Freezing one spin at a time: a lower bound for a C₁₂H₁₂ hydrocarbon with one pentagon in the Hubbard model

The molecule is C₁₂H₁₂, with the SMILES C=CC=C(C=C)C1=CC=CC1=C. Its 12 carbons, numbered in that order, have one π orbital each, and the 12 bonds are 1–2–3–4–5–6, 7–8–9–10–11–12, 4–7 and 7–11. The Hamiltonian is H = −t Σ hᵢⱼ + U Σ nᵢ↑nᵢ↓, where hᵢⱼ = Σσ (c†ᵢσ cⱼσ + h.c.) hops along a bond. Here t = 1 and U = 4, so energies are in units of t.

We bound E₀, the lowest energy of this finite lattice model with 12 π electrons, from below using only 12×12 matrices.

Bounds are rounded outwards (lower ones down, upper ones up), unless marked “about”. Gaps and percentages come from the printed numbers.

The Hückel levels are −2.321, −1.780, −1.274, −1, −0.778, −0.308, 0.201, 0.540, 1.231, 1.538, 1.743 and 2.207, so 12 free electrons close a shell below a gap of 0.509. Minimizing the one-body part and the interaction separately gives about −14.92. From above, the best determinant found, which breaks spin symmetry with |n↑ − n↓| up to 0.88, gives −5.261 and a Lanczos vector of spin 0 over 853,776 determinants gives E₀ ≤ −6.736, a correlation energy of 1.475.

Every multiplet has a state with six electrons of each spin. Write H = H↑ + H↓, where H↑ has the up spins' one-body terms and half of the interaction. The down electrons don't move in H↑ (a Falicov–Kimball model), so its minimum is found by freezing them on six atoms, raising those by 2, and filling the lowest six levels. H↓ has the same minimum. There are 924 patterns, and all were bounded in interval arithmetic in 0.06 s. These are the lowest eight and the highest two. A bond is cut if just one of its ends holds a frozen electron.

frozen on | equivalent patterns | bonds cut | moving electrons there | energy ≥
{2, 4, 6, 8, 10, 12} | 1 | 11 | 1.08 | −3.8759
{1, 3, 5, 7, 9, 12} | 1 | 11 | 1.07 | −3.8460
{1, 3, 5, 7, 9, 11} | 1 | 11 | 1.04 | −3.8076
{1, 3, 5, 7, 10, 12} | 1 | 11 | 1.06 | −3.7968
{2, 4, 6, 8, 10, 11} | 1 | 11 | 1.03 | −3.7737
{2, 4, 6, 7, 9, 12} | 1 | 10 | 1.11 | −3.7402
{2, 4, 5, 8, 10, 12} | 1 | 10 | 1.11 | −3.7396
{1, 3, 5, 8, 10, 12} | 1 | 10 | 1.11 | −3.7257
{1, 2, 3, 8, 9, 10} | 1 | 3 | 1.81 | −2.4739
{7, 8, 9, 10, 11, 12} | 1 | 1 | 2.09 | −2.4046

With {2, 4, 6, 8, 10, 12} frozen, the filled levels are −1.736, −1.050, −0.615, −0.506, −0.115 and 0.146, and the next is 2.033. No pattern cuts more than its 11 bonds. Before rounding, the filled levels add up to the table's first energy, so E₀ ≥ 2×(−3.8759) = −7.7518. That closes 88% of the distance from −14.92 to the upper bound and leaves 69% of the correlation energy.

Nothing yet makes the frozen and the moving electrons share one density, as the two spins do at Sᶻ = 0 in any multiplet. Adding Σ wᵢ(nᵢ↑ − nᵢ↓) to H↑ and subtracting it from H↓ leaves H unchanged, and keeps the halves mirror images. A moving electron now pays wᵢ and a frozen one −wᵢ. The table gives densities per spin and atom for the pattern above, each rounded on its own, and tuned values of w, with w₁ = 0.

atom | frozen | moving | trial state | w
1 | 0 | 0.89 | 0.50 | 0
2 | 1 | 0.20 | 0.50 | −0.02
3 | 0 | 0.84 | 0.50 | −0.01
4 | 1 | 0.22 | 0.50 | −0.05
5 | 0 | 0.81 | 0.50 | −0.04
6 | 1 | 0.12 | 0.50 | −0.06
7 | 0 | 0.80 | 0.51 | 0.04
8 | 1 | 0.21 | 0.50 | 0.14
9 | 0 | 0.81 | 0.50 | 0.15
10 | 1 | 0.20 | 0.51 | 0.14
11 | 0 | 0.77 | 0.49 | −0.04
12 | 1 | 0.12 | 0.49 | −0.08

lowest patterns now | bonds cut | filled levels' sum ≥ | Σw over the pattern | energy ≥
{2, 4, 6, 8, 10, 12} | 11 | −3.7703 | 0.07 | −3.8403
{1, 3, 5, 7, 9, 11} | 11 | −3.7362 | 0.1 | −3.8362
{1, 3, 5, 7, 9, 10} | 10 | −3.5535 | 0.28 | −3.8335
{1, 3, 5, 7, 8, 10} | 10 | −3.5631 | 0.27 | −3.8331
{2, 4, 6, 8, 10, 11} | 11 | −3.7201 | 0.11 | −3.8301
{1, 3, 5, 8, 10, 11} | 10 | −3.6351 | 0.19 | −3.8251

So E₀ ≥ 2×(−3.8403) = −7.6806, and the gap shrinks by 7%, to 64% of the correlation energy. For other U and electron numbers N the same steps give:

U | N | a lowest pattern at w = 0 | bonds cut | E₀ ≥ | with tuned w | E₀ ≤ (determinant)
−4 | 12 | {1, 3, 5, 7, 9, 11} | 11 | −31.752 | −31.676 | −29.301
0.5 | 12 | {2, 4, 6, 8, 10, 12} | 11 | −13.574 | −13.517 | −13.407
2 | 12 | {2, 4, 6, 8, 10, 12} | 11 | −10.477 | −10.366 | −8.978
8 | 12 | {2, 4, 6, 8, 10, 12} | 11 | −4.842 | −4.829 | −2.721
16 | 12 | {2, 4, 6, 8, 10, 12} | 11 | −2.649 | −2.647 | −1.371
4 | 10 | {1, 3, 4, 6, 12} | 6 | −10.294 | −9.442 | −7.069
4 | 14 | {2, 4, 5, 6, 7, 9, 11} | 8 | −2.132 | −1.552 | 0.670